Sums of squares for a spin-½ chain with XXZ, ZXX, XX and Z terms

Each site n ∈ ℤ has a spin ½, with Pauli matrices Xₙ, Yₙ, Zₙ, and

H = Σₙ [XₙXₙ₊₁Zₙ₊₂ + ZₙXₙ₊₁Xₙ₊₂ − 0.25 XₙXₙ₊₁ + 0.5 Zₙ].

Bound the ground-state energy per site, e, by writing H as a constant plus squares.

Bounds are rounded outwards (lower ones down, upper ones up), but values after ≈ are rounded to the nearest. Gaps come from the printed numbers.

Term by term, e ≥ −2.75. Anticommuting terms do better, with a term shared among its translates where that helps: (0.5X₁X₂Z₃ + 0.5X₂X₃Z₄ + 0.5Z₂)² = 0.75 and (0.5Z₁X₂X₃ − 0.25X₁X₂ + 0.5Z₂X₃X₄)² = 0.5625, so e ≥ −√0.75 − 0.75 ≥ −1.617.

A square A†A has a nonnegative mean, and a Pauli string's lies in [−1, 1]. Write ≃ for equality once summed over translates.
A = 7 + 3Z₃ − 2X₂X₃ + 3Z₁X₂X₃ + 4Z₂X₃X₄ + 2Z₃X₄X₅ has A†A = 91 − 12Z₁ + 42Z₃ − 28X₂X₃ + 12X₄X₅ + 42Z₁X₂X₃ + 56Z₂X₃X₄ + 28Z₃X₄X₅ ≃ 91 + 30Z₁ − 16X₁X₂ + 126Z₁X₂X₃.
B = 7 + 3Z₃ − 2X₃X₄ + 2X₁X₂Z₃ + 4X₂X₃Z₄ + 3X₃X₄Z₅ has B†B = 91 + 42Z₃ − 12Z₅ + 12X₁X₂ − 28X₃X₄ + 28X₁X₂Z₃ + 56X₂X₃Z₄ + 42X₃X₄Z₅ ≃ 91 + 30Z₁ − 16X₁X₂ + 126X₁X₂Z₃.
The summand of H is then ≃ (1/126) A†A + (1/126) B†B − 13/9 + (1/42) Z₁ + (1/252) X₁X₂, so e ≥ −13/9 − 1/42 − 1/252 = −53/36 ≈ −1.4722.

Matrix-product states of bond dimension χ give e ≤ −1.294 (χ = 2), −1.359 (χ = 4), −1.364 (χ = 8) and −1.365 (χ = 16 to 32). From its unrounded means, the best has ⟨A†A⟩ = 5.8 and ⟨B†B⟩ = 5.8. With their weights these contribute 0.046 + 0.046 = 0.092 to its excess of about 0.107 over −53/36, and the leftover strings the rest. The best product state found has −1.228, which puts the correlation energy at about 0.137. Gaps to −1.365 below are fractions of that.

A semidefinite program finds the best squares built from all strings, of limited length, in a window of sites, with leftover terms of H bounded by their size:

most factors | most sites spanned | window | strings | e ≥ | gap | time
1 | 1 | 4 | 13 | −2.536 | 855% | 0.02 s
1 | 1 | 12 | 37 | −2.533 | 853% | 0.03 s
2 | 2 | 4 | 40 | −1.572 | 151% | 0.03 s
2 | 2 | 10 | 112 | −1.543 | 130% | 0.1 s
2 | 3 | 6 | 100 | −1.454 | 65% | 0.1 s
3 | 3 | 4 | 112 | −1.572 | 151% | 0.08 s
3 | 3 | 6 | 208 | −1.388 | 17% | 0.7 s
2 | 3 | 10 | 184 | −1.440 | 55% | 0.6 s
3 | 3 | 8 | 304 | −1.379 | 10% | 4 s
3 | 4 | 6 | 397 | −1.386 | 15% | 3 s

So −1.379 ≤ e ≤ −1.365. The lower bound comes from the row (3, 3, 8), by a separate certificate that is not printed.

uncertified mean | best row's optimum | trial state
XₙXₙ₊₁Zₙ₊₂ | −0.489 | −0.468
ZₙXₙ₊₁Xₙ₊₂ | −0.489 | −0.468
XₙXₙ₊₁ | 0.475 | 0.495
Zₙ | −0.561 | −0.613